The Neumann gap of a polyomino of 16 squares

· · · A · ·
· B C D · ·
· · E F · ·
· G H I J K
L M N O · ·
· · · P · ·

With ∂ψ/∂n = 0 on the boundary of these 16 unit squares, the continuum −∇² has λ₁ = 0. Bound λ₂. How good are the upper bounds from its area and moments?

Bounds are rounded outwards (lower ones down, upper ones up). Widths and ratios come from the printed bounds.

Let m be the mean of ψ on a square. Over adjacent pairs, Σ(m − m′)² ≤ ∫|∇ψ|², and the variance within the squares is at most ∫|∇ψ|²/π². Adding the variances between and within them gives 1/λ₂ ≤ 1/a + 1/π², where a is the gap of the squares' graph Laplacian.

Dropping DF, FI, MN and NO leaves a tree. Join every pair of squares by its path. By Cauchy–Schwarz, 16/a is at most the largest total length of the paths through one link.

link | smaller side | sizes | each side's summed distances to it | total length
EH | ABCDEF | 6, 10 | 9, 18 | 6×10 + 10×9 + 6×18 = 258
HI | IJKOP | 5, 11 | 6, 22 | 5×11 + 11×6 + 5×22 = 231
CE | ABCD | 4, 12 | 4, 29 | 4×12 + 12×4 + 4×29 = 212
GH | GLM | 3, 13 | 3, 27 | 3×13 + 13×3 + 3×27 = 159
CD | AD | 2, 14 | 1, 42 | 2×14 + 14×1 + 2×42 = 126
GM | LM | 2, 14 | 1, 40 | 2×14 + 14×1 + 2×40 = 122
IJ | JK | 2, 14 | 1, 36 | 2×14 + 14×1 + 2×36 = 114
IO | OP | 2, 14 | 1, 36 | 2×14 + 14×1 + 2×36 = 114
AD | A | 1, 15 | 0, 56 | 15 + 56 = 71
LM | L | 1, 15 | 0, 54 | 15 + 54 = 69
JK | K | 1, 15 | 0, 50 | 15 + 50 = 65
OP | P | 1, 15 | 0, 50 | 15 + 50 = 65
BC | B | 1, 15 | 0, 44 | 15 + 44 = 59
EF | F | 1, 15 | 0, 36 | 15 + 36 = 51
HN | N | 1, 15 | 0, 32 | 15 + 32 = 47

So a ≥ 8/129 and λ₂ ≥ 0.0616. The full Laplacian has the diagonal (1, 1, 3, 3, 3, 3, 2, 4, 4, 2, 1, 1, 3, 3, 3, 1). With 0.238 taken off it, the pivots are 0.762, 0.762, 1.45, 0.760, 1.45, −1.07, 1.76, 4.13, 4.68, 1.55, 0.116, 0.762, 0.804, 0.906, 1.34, 0.016. Only F's is negative, so a > 0.238 and λ₂ ≥ 0.232. From above, try a bilinear ψ with these corner values:

  ·   ·   ·  23  23   ·   ·
  ·  19  18  19  20   ·   ·
  ·  20  15  12  12   ·   ·
  ·  −9  −2   2   0  −6  −7
−16 −12  −9  −7  −6  −6  −7
−15 −14 −12 −11 −12   ·   ·
  ·   ·   · −13 −13   ·   ·

Summed from A to P, ∫|∇ψ|² = (76 + 76 + 172 + 340 + 1144 + 736 + 316 + 442 + 348 + 144 + 6 + 48 + 76 + 88 + 154 + 16)/6 = 697, ∫ψ² = (16294 + 11698 + 9298 + 9100 + 2200 + 1888 + 2458 + 796 + 444 + 792 + 1524 + 7332 + 5008 + 3466 + 2992 + 5410)/36 = 6725/3 and ∫ψ = 3/2. Without its mean, ψ gives λ₂ ≤ 0.311. On triangles of diameter h, Crouzeix–Raviart elements with Liu's correction, and conforming linear ones, give these lower and upper bounds:

h | edges | lower | upper | width/upper | time
1 | 109 | 0.256 | 0.313 | 18% | 10 ms
1/2 | 410 | 0.270 | 0.293 | 7.8% | 30 ms
1/4 | 1588 | 0.2767 | 0.2852 | 3.0% | 50 ms
1/8 | 6248 | 0.2791 | 0.2825 | 1.2% | 0.4 s (also bounding λ₃ to λ₆)

From the picture's lower left corner, the centroid is (23/8, 45/16), the variances of x and y are 301/192 and 1477/768, and their covariance is 17/128. So x + 3y, less its mean, gives λ₂ ≤ 0.509, which is 1.8 times the table's 0.2825. The disc of equal area (Szegő–Weinberger) gives 1.8412²π/16 ≤ 0.666, or 2.4 times.